Ground-state bootstrap of a tetrahedron of quartic oscillators

On the whole of ℝ⁴, with ħ = 1, H = ½(p_x² + p_y² + p_z² + p_w²) + V and
  V = 0.5(x² + y² + z² + w²) + 0.25(x⁴ + y⁴ + z⁴ + w⁴) + [(x − w)² + (x − y)² + (x − z)² + (y − w)² + (y − z)² + (z − w)²].
Bound the ground energy E₀ on both sides.

Bounds, including derived ones, are rounded outwards (lower ones down, upper ones up). Widths and growth factors come from the printed numbers, and keep two significant digits.

Expanded, V = 0.25x⁴ + 0.25y⁴ + 0.25z⁴ + 0.25w⁴ + 3.5x² − 2xy − 2xz − 2xw + 3.5y² − 2yz − 2yw + 3.5z² − 2zw + 3.5w². The ground state is invariant under (x, y, z, w) → (−x, −y, −z, −w), (z, w) → (w, z), (y, z) → (z, y) and (x, y) → (y, x). The partial derivatives of V are
  V_x = x³ + 7x − 2y − 2z − 2w
  V_y = y³ − 2x + 7y − 2z − 2w
  V_z = z³ − 2x − 2y + 7z − 2w
  V_w = w³ − 2x − 2y − 2z + 7w
Stationarity, ⟨[H, O]⟩ = 0, gives
  O = xp_x: ⟨p_x²⟩ = ⟨x⁴⟩ + 7⟨x²⟩ − 2⟨xy⟩ − 2⟨xz⟩ − 2⟨xw⟩
So E₀ = ⟨ε⟩, with ε = 0.75x⁴ + 0.75y⁴ + 0.75z⁴ + 0.75w⁴ + 7x² − 4xy − 4xz − 4xw + 7y² − 4yz − 4yw + 7z² − 4zw + 7w².

Every state has ⟨O†O⟩ ≥ 0, and the ground state also has ⟨O†[H, O]⟩ ≥ 0, as O cannot lower its energy. For O = ∂_x + W, with a polynomial W, these are ⟨P⟩ ≥ 0 and ⟨N⟩ ≥ 0, where
  P = xV_x + W² − W_x, N = ½V_xx − 2WV_x + 0.5|∇W|², and likewise in the other variables.

From below:
  O = ∂_x + 2.6x − 0.5y − 0.5z − 0.5w: P₁ = x⁴ + 13.76x² − 4.6xy − 4.6xz − 4.6xw + 0.25y² + 0.5yz + 0.5yw + 0.25z² + 0.5zw + 0.25w² − 2.6
  O = ∂_y − 0.5x + 2.6y − 0.5z − 0.5w: P₂ = y⁴ + 0.25x² − 4.6xy + 0.5xz + 0.5xw + 13.76y² − 4.6yz − 4.6yw + 0.25z² + 0.5zw + 0.25w² − 2.6
  O = ∂_z − 0.5x − 0.5y + 2.6z − 0.5w: P₃ = z⁴ + 0.25x² + 0.5xy − 4.6xz + 0.5xw + 0.25y² − 4.6yz + 0.5yw + 13.76z² − 4.6zw + 0.25w² − 2.6
  O = ∂_w − 0.5x − 0.5y − 0.5z + 2.6w: P₄ = w⁴ + 0.25x² + 0.5xy + 0.5xz − 4.6xw + 0.25y² + 0.5yz − 4.6yw + 0.25z² − 4.6zw + 13.76w² − 2.6
  ε − 0.49P₁ − 0.49P₂ − 0.49P₃ − 0.49P₄ = 0.26x⁴ + 0.26y⁴ + 0.26z⁴ + 0.26w⁴ − 0.1099x² + 0.018xy + 0.018xz + 0.018xw − 0.1099y² + 0.018yz + 0.018yw − 0.1099z² + 0.018zw − 0.1099w² + 5.096
This is 5.038 plus a sum of squares, whose exact Gram matrix has size 11.
Hence E₀ ≥ 5.038.

From above:
  O = ∂_x + 2.9x: N₅ = −5.8x⁴ − 39.1x² + 11.6xy + 11.6xz + 11.6xw + 7.705
  O = ∂_y + 2.9y: N₆ = −5.8y⁴ + 11.6xy − 39.1y² + 11.6yz + 11.6yw + 7.705
  O = ∂_z + 2.9z: N₇ = −5.8z⁴ + 11.6xz + 11.6yz − 39.1z² + 11.6zw + 7.705
  O = ∂_w + 2.9w: N₈ = −5.8w⁴ + 11.6xw + 11.6yw + 11.6zw − 39.1w² + 7.705
  −ε − 0.173N₅ − 0.173N₆ − 0.173N₇ − 0.173N₈ = 0.2534x⁴ + 0.2534y⁴ + 0.2534z⁴ + 0.2534w⁴ − 0.2357x² − 0.0136xy − 0.0136xz − 0.0136xw − 0.2357y² − 0.0136yz − 0.0136yw − 0.2357z² − 0.0136zw − 0.2357w² − 5.33186
This is −5.6 plus a sum of squares, whose exact Gram matrix has size 11.
Hence E₀ ≤ 5.6.

Give weight 1 to x, y, z and w and weight 2 to each momentum. Both conditions, for all O up to a total weight, and stationarity, for products of two such O, form a semidefinite program in the moments. Its least and greatest ⟨H⟩ bound E₀, and its duals are checked exactly. The width between the bounds is relative to the zero-point energy, E₀ − min V ≈ 5.16.

constraints | free moments | lower | upper | width | seconds
⟨V⟩ with position moments only | 7 | 0 | none | — | 0.06
weight 2, without ⟨O†[H, O]⟩ ≥ 0 | 7 | 5.05 | none | — | 0.1
weight 2 (19 operators) | 7 | 5.05 | 5.30 | 0.048 | 0.2
weight 3 (55 operators) | 18 | 5.159557 | 5.1617 | 4.2×10⁻⁴ | 0.5
weight 4 (140 operators) | 40 | 5.15962426 | 5.1596261 | 3.6×10⁻⁷ | 2
weight 5 (316 operators) | 83 | 5.15962435 | 5.15962436 | 1.9×10⁻⁹ | 10

Trial states give E₀ ≤ 5.395 (Hartree product) and E₀ ≤ 5.15962436 (15 oscillator states a variable). The bootstrap's upper bound passes the first at weight 2.

With constraints left out at weight 3, each bound's distance from the opposite end of the best interval, [5.15962435, 5.15962436], grows by the factor in brackets:

restriction | lower | upper
momenta appear in no product | 5.15903 (×8.8) | 5.217 (×28)
no O above weight 2 mixes variables | 5.1581 (×23) | 5.1663 (×3.2)
no O above weight 2 mixes three variables | 5.159552 (×1.1) | 5.1617 (×1.0)
⟨O†O⟩ only without momenta | 3.29 (×28000) | 5.222 (×30)
⟨O†[H, O]⟩ ≥ 0 only to weight 2, stationarity kept | 5.05 (×1600) | 5.30 (×68)

The same constraints bound other means. The further columns are uncertified.

mean of | certified at weight 3 | a loose optimum at weight 2, without ⟨O†[H, O]⟩ ≥ 0 | Hartree product state
x² | [0.21789, 0.21855] | 0.24 | 0.18
xy | [0.05696, 0.05754] | 0.071 | 0 within 10⁻⁴
x⁴ | [0.1402, 0.1425] | 0.056 | 0.098
p_x² | [1.32494, 1.32592] | 1.28 | 1.37

The covariance of x and y is in [0.05696, 0.05754], so they are correlated. O = x + y + z + w − 0.02x³ − 0.01x²y − 0.01x²z − 0.01x²w − 0.01xy² − 0.02xyz − 0.02xyw − 0.01xz² − 0.02xzw − 0.01xw² − 0.02y³ − 0.01y²z − 0.01y²w − 0.01yz² − 0.02yzw − 0.01yw² − 0.02z³ − 0.01z²w − 0.01zw² − 0.02w³ has zero mean, ⟨O[H, O]⟩ ≤ 1.8977 and ⟨O²⟩ ≥ 1.474, so E₁ − E₀ ≤ 1.288 (diagonalization gives 1.279). The harmonic approximation min V + ½Σω, with min V ≈ 0 and ω ≈ 1, 3, 3, 3, gives 5, which is provably too low.